Bottom of the lowest band, from local energies, in a body-centred orthorhombic lattice with space group Ibca

A particle in the infinite continuum has H = −∇² + V, where

V = −5 C₁ + 5 C₂
C₁ = sin 2x cos y sin z
C₂ = sin x sin 2y cos z

The coordinates are the phases bᵢ·r of the conventional cell's reciprocal basis, so ∇² = ∂x² + 1.5∂y² + 2∂z², with energies in units of ħ²b₁²/2m. Reciprocal vectors G = (h, j, l) have integer entries with h + j + l even, and |G|² = h² + 1.5j² + 2l². Bound the least energy E₀, which is measured from V's mean.

Bounds are rounded outwards (lower ones down, upper ones up). Percentages come from the printed numbers.

Term by term V ≥ −(5×1 + 5×1) = −10, and subdividing the cell proves V ≥ v = −5.45. To improve on E₀ ≥ −5.45, write H = (∇ + ∇S)†·(∇ + ∇S) + ε, with S real and periodic. Here ε = V + ∇²S − |∇S|² is the local energy of exp(−S). The first term is nonnegative and annihilates exp(−S), so min ε ≤ E₀ ≤ max ε (Barta).

Build S from C₁ and C₂. Each symmetrized wave C below has −∇²C = tC, so its coefficient in ∇Cᵢ·∇Cⱼ is that in CᵢCⱼ times (tᵢ + tⱼ − t)/2.

wave | t | size at most
C₁ | 7.5 | 1
C₂ | 9 | 1
C₃ = cos 2x | 4 | 1
C₄ = cos 2y | 6 | 1
C₅ = cos 2z | 8 | 1
C₆ = cos x sin y sin 2z | 10.5 | 1
C₇ = cos 2x cos 2z | 12 | 1
C₈ = cos 2y cos 2z | 14 | 1
C₉ = cos 4x | 16 | 1
C₁₀ = cos 3x sin y sin 2z | 18.5 | 1
C₁₁ = cos 4x cos 2y | 22 | 1
C₁₂ = cos x sin 3y sin 2z | 22.5 | 1
C₁₃ = cos 4x cos 2z | 24 | 1
C₁₄ = cos 4y | 24 | 1
C₁₅ = cos 2x cos 4y | 28 | 1
C₁₆ = cos 4x cos 2y cos 2z | 30 | 1
C₁₇ = cos 3x sin 3y sin 2z | 30.5 | 1
C₁₈ = cos 4y cos 2z | 32 | 1
C₁₉ = cos 2x cos 4y cos 2z | 36 | 1

C₁² = 1/8 + (1/8) C₄ − (1/8) C₅ − (1/8) C₈ − (1/8) C₉ − (1/8) C₁₁ + (1/8) C₁₃ + (1/8) C₁₆, so |∇C₁|² = 15/16 + (9/16) C₄ − (7/16) C₅ − (1/16) C₈ + (1/16) C₉ + (7/16) C₁₁ − (9/16) C₁₃ − (15/16) C₁₆
C₁C₂ = (1/8) C₆ − (1/8) C₁₀ + (1/8) C₁₂ − (1/8) C₁₇, so ∇C₁·∇C₂ = (3/8) C₆ + (1/8) C₁₀ − (3/8) C₁₂ + (7/8) C₁₇
C₂² = 1/8 − (1/8) C₃ + (1/8) C₅ − (1/8) C₇ − (1/8) C₁₄ + (1/8) C₁₅ − (1/8) C₁₈ + (1/8) C₁₉, so |∇C₂|² = 9/8 − (7/8) C₃ + (5/8) C₅ − (3/8) C₇ + (3/8) C₁₄ − (5/8) C₁₅ + (7/8) C₁₈ − (9/8) C₁₉

For S = s₁C₁ + s₂C₂, ε has mean −0.9375 s₁² − 1.125 s₂², and its terms include C₁ times −5 − 7.5 s₁ and C₂ times 5 − 9 s₂.

The coefficients −2/3 and 5/9 would make ∇²S cancel V. Tuned for a term-by-term estimate, S = −0.66 C₁ + 0.55 C₂ gives
ε = −0.7486875 − 0.05 C₁ + 0.05 C₂ + 0.2646875 C₃ − 0.245025 C₄ + 0.0015125 C₅ + 0.27225 C₆ + 0.1134375 C₇ + 0.027225 C₈ − 0.027225 C₉ + 0.09075 C₁₀ − 0.190575 C₁₁ − 0.27225 C₁₂ + 0.245025 C₁₃ − 0.1134375 C₁₄ + 0.1890625 C₁₅ + 0.408375 C₁₆ + 0.63525 C₁₇ − 0.2646875 C₁₈ + 0.3403125 C₁₉.
The waves add up to at most 3.8011 in size, so E₀ ≥ −4.550.

Tuned for the true minimum, S = −0.52 C₁ + 0.43 C₂ gives
ε = −0.4615125 − 1.1 C₁ + 1.13 C₂ + 0.1617875 C₃ − 0.1521 C₄ + 0.0027375 C₅ + 0.1677 C₆ + 0.0693375 C₇ + 0.0169 C₈ − 0.0169 C₉ + 0.0559 C₁₀ − 0.1183 C₁₁ − 0.1677 C₁₂ + 0.1521 C₁₃ − 0.0693375 C₁₄ + 0.1155625 C₁₅ + 0.2535 C₁₆ + 0.3913 C₁₇ − 0.1617875 C₁₈ + 0.2080125 C₁₉.
Subdivision proves −1.529 ≤ ε ≤ 1.21 everywhere.

Since min ε is concave in S, it can be maximized numerically, and then proved by subdivision. The listed waves join S in order of their terms' sizes in the last ε above. The shortfall is measured from the upper end of −0.7551 ≤ E₀ ≤ −0.7550, which Ritz's method and a Schur complement give in 535 fully symmetric functions (the ground state is positive, so it has that symmetry).

waves in S | rounded coefficients of C₁, C₂ | E₀ ≥ | relative shortfall | time
C₁ and C₂ | −0.52, 0.43 | −1.529 | 103% | 0.4 s
+ C₁₆, C₁₇ | −0.52, 0.43 | −1.504 | 99% | 0.9 s
+ C₆, C₁₂, C₁₉ | −0.55, 0.45 | −1.413 | 87% | 2.6 s
+ C₃, C₄, C₁₁, C₁₃, C₁₈ | −0.61, 0.51 | −1.053 | 39% | 0.6 s
+ C₅, C₇, C₈, C₉, C₁₀, C₁₄, C₁₅ | −0.62, 0.52 | −0.931 | 23% | 0.7 s
+ 19 more from the previous row's ε | −0.65, 0.54 | −0.813 | 7.7% | 1.2 s

The dual of the first row minimizes the energy over densities subject only to the uncertainty relation ⟨−∇²⟩ ≥ (225/16) ⟨C₁⟩²/⟨15/16 + (9/16) C₄ − (7/16) C₅ − (1/16) C₈ + (1/16) C₉ + (7/16) C₁₁ − (9/16) C₁₃ − (15/16) C₁₆⟩ and those for other mixtures of C₁ and C₂. These means are uncertified:

mean of | relaxed density | ground state
C₁ | 0.17 | 0.16
C₂ | −0.33 | −0.14
−∇² | 0.98 | 0.73

Second-order perturbation theory gives −5²×(1/8)/7.5 − 5²×(1/8)/9 ≈ −0.7639, which is provably too low, by about 1.2% of |E₀|.